A two-dimensional acceptor with heavy–light hole mixing

In effective atomic units H = ½p² + 0.1[(p_x² − p_y²)σ_x + 2p_xp_yσ_y] − 2σ_z − 1/r, with Pauli matrices σ for the two hole subbands. Enclose E, the lowest level with F_z = L_z + σ_z = −1, in the 2D continuum.

Bounds are rounded outwards (lower ones down, upper ones up), and each ε up to which W ≥ 0 is proved is rounded down. Gaps and percentages come from the printed numbers.

The bands' inverse masses are 0.8 and 1.2. At p = 0 the states σ_z = 1, −1 have energies −2 and 2, so the lowest edge is E₀ = −2. The kinetic energy is ½p·Gp for a 4×4 matrix G, whose symmetric choice has eigenvalues 0.6, 1 (×2) and 1.4. The momenta commute, so 0.2iε_abσ_z can be added to G_ab for free, which makes them 0.8 (×3) and 1.6.

The kinetic energy is at least 0.4p², and the sector's lowest Coulomb level has n = 1/2, so E ≥ −1/(2·0.8·0.5²) − 2 ≥ −4.50000. From above, the trial function e^(−λr) with n, m, spin = 1/2, 0, ↓ has ⟨H⟩ = 0.5λ² − 2λ + 2, and λ = 2 gives E ≤ 0.

To prove E ≥ ε, show that H − ε has no negative eigenvalue. For a share t of the kinetic energy, write H − ε = [t(p² + λ²)/2 − 1/r] + W. The bracket is diagonal in the Sturmians, which are Coulomb functions with the common exponent λ and ⟨1/r⟩ = 1. Its entries are tλn − 1, with n = radial nodes + |m| + ½, so only the first few are negative. W is a sum of squares ‖Xψ‖². Projecting each Xψ on a few Sturmians can only lower it, and leaves a finite matrix (Bazley–Fox).

Take t = 0.79, λ = 2.35 and ε = −4.18139, so that W = ½p·(G − 0.79)p + diag(0.0000025, 4.0000025). Drop the last term, which is positive. Let c₁ to c₁₀ be ψ's coefficients on (n, m, spin) = (1/2, 0, ↓), (3/2, 0, ↓), (5/2, 0, ↓), (5/2, −2, ↑), (7/2, 0, ↓), (7/2, −2, ↑), (9/2, 0, ↓), (9/2, −2, ↑), (11/2, 0, ↓), (11/2, −2, ↑). The bracket is nonnegative on all others, and on these it gives
  −0.07175c₁² + 1.78475c₂² + 3.64125c₃² + 3.64125c₄² + 5.49775c₅² + 5.49775c₆² + 7.35425c₇² + 7.35425c₈² + 9.21075c₉² + 9.21075c₁₀².
Projected on n ≤ 9/2, the term in p·(G − t)p adds
  0.1152(c₁ + (6/7)c₂ − (5/14)c₃ − 2.083c₄ − (1/2)c₅ − (5√30/21)c₆ − (9/14)c₇ − (15√10/49)c₈ − (5/14)c₉ − 0.4929c₁₀)²
  + 0.2115(c₂ + (3/4)c₃ + (5√6/42)c₄ − (7/12)c₅ − (5√30/18)c₆ − (3/4)c₇ − (5√10/14)c₈ − (5/12)c₉ − 0.5751c₁₀)²
  + 0.2776(c₃ + (10√6/63)c₄ + (5/9)c₅ + 0.2898c₆ − c₇ − (10√10/21)c₈ − (5/9)c₉ − 0.7667c₁₀)²
  + 0.05683(c₄ + 0.4224c₆ − 0.06435c₈ − 0.03277c₁₀)²
  + 0.2742(c₅ + (2√30/21)c₆ − c₉ − (2√210/21)c₁₀)²
  + 0.06501(c₆ + 0.4589c₈ − 0.07756c₁₀)²
  + 0.06381(c₈ + (√21/7)c₁₀)²
  + 0.03413(c₁₀)².
The sum has the diagonal 0.0435, 2.08, 4.05, 4.26, 5.96, 6.36, 7.80, 8.44, 9.62, 10.1. Eliminating c₁₀ down to c₁ gives the pivots 10.1, 9.59, 8.40, 7.73, 6.33, 5.90, 4.24, 3.98, 2.02, 0.021. With no negative pivots, E ≥ −4.18139.

Now every square is projected on n ≤ N + 1. The upper bound is Rayleigh–Ritz's on n ≤ N, with its own λ, and both are checked in interval arithmetic.
N | functions | λ | t | lower | upper | gap/binding | seconds, given λ
1/2 | 1 | 0.95 | 0.798 | −2.37 | 0.0 | 30 | 0.03
3/2 | 2 | 0.75 | 0.78 | −2.22 | 0.0 | 28 | 0.02
5/2 | 4 | 0.6 | 0.78 | −2.141 | −2.0801 | 0.76 | 0.02
9/2 | 8 | 0.5 | 0.691 | −2.0864 | −2.08019 | 0.077 | 0.03
13/2 | 12 | 0.4 | 0.798 | −2.080286 | −2.0802111 | 9.3e-4 | 0.02
19/2 | 18 | 0.4 | 0.79 | −2.080236 | −2.0802146 | 2.7e-4 | 0.02
27/2 | 26 | 0.4 | 0.79 | −2.0802240 | −2.08021560 | 1.0e-4 | 0.02
39/2 | 38 | 0.4 | 0.79 | −2.0802198 | −2.08021588 | 4.9e-5 | 0.03
55/2 | 54 | 0.4 | 0.79 | −2.0802180 | −2.08021597 | 2.5e-5 | 0.04
79/2 | 78 | 0.4 | 0.79 | −2.08021697 | −2.08021600 | 1.2e-5 | 0.06
111/2 | 110 | 0.4 | 0.79 | −2.08021651 | −2.08021600 | 6.4e-6 | 0.07
159/2 | 158 | 0.4 | 0.79 | −2.08021626 | −2.08021600 | 3.2e-6 | 0.1
The binding energy obeys 0.08021600 ≤ E₀ − E ≤ 0.08021626, and relative gaps use its lower end. The earlier lower bounds fall short of the best upper one by 3020% (heaviest mass) and 2620% (the worked projection).

At N = 79/2 and λ = 0.4, a small t leaves more Sturmians with tλn < 1, and a large t makes W ≥ 0 fail sooner:
t | 1/(tλ) | W ≥ 0 is proved up to ε = | lower
0.08 | 31.3 | −2.00640 | none found
0.2 | 12.5 | −2.01600 | −2.080281
0.4 | 6.25 | −2.03200 | −2.0802245
0.79 | 3.16 | −2.06320 | −2.08021697

The best Ritz function's moments (uncertified), with the first trial's in brackets, are ⟨1/r⟩ ≈ 0.161 (4.00), ⟨r⟩ ≈ 7.47 (0.500), ⟨p²⟩ ≈ 0.162 (4.00) and ⟨σ_z⟩ ≈ 1.00 (−1.00). The weights of abs(m) = 0 and 2 are 1.0e-4 and 0.99990.

Other levels, bounded the same way:
sector | level | lower | upper | level − E ≥ | ≤
F_z = 1 | 1 | −4.04422 | −4.04406 | −1.96401 | −1.96384
F_z = 0 | 1 | −2.223486 | −2.223479 | −0.143270 | −0.143262
F_z = 2 | 1 | −2.223333 | −2.223319 | −0.143117 | −0.143102

Varying the coefficient of −σ_z:
coefficient of −σ_z | E₀ | binding at least | at most
0 | 0 | 2.06674 | 2.06690
1 | −1 | 0.1292 | 0.1312
2 | −2 | 0.080216 | 0.080217
4 | −4 | 0.080077 | 0.080080
8 | −8 | 0.080034 | 0.080043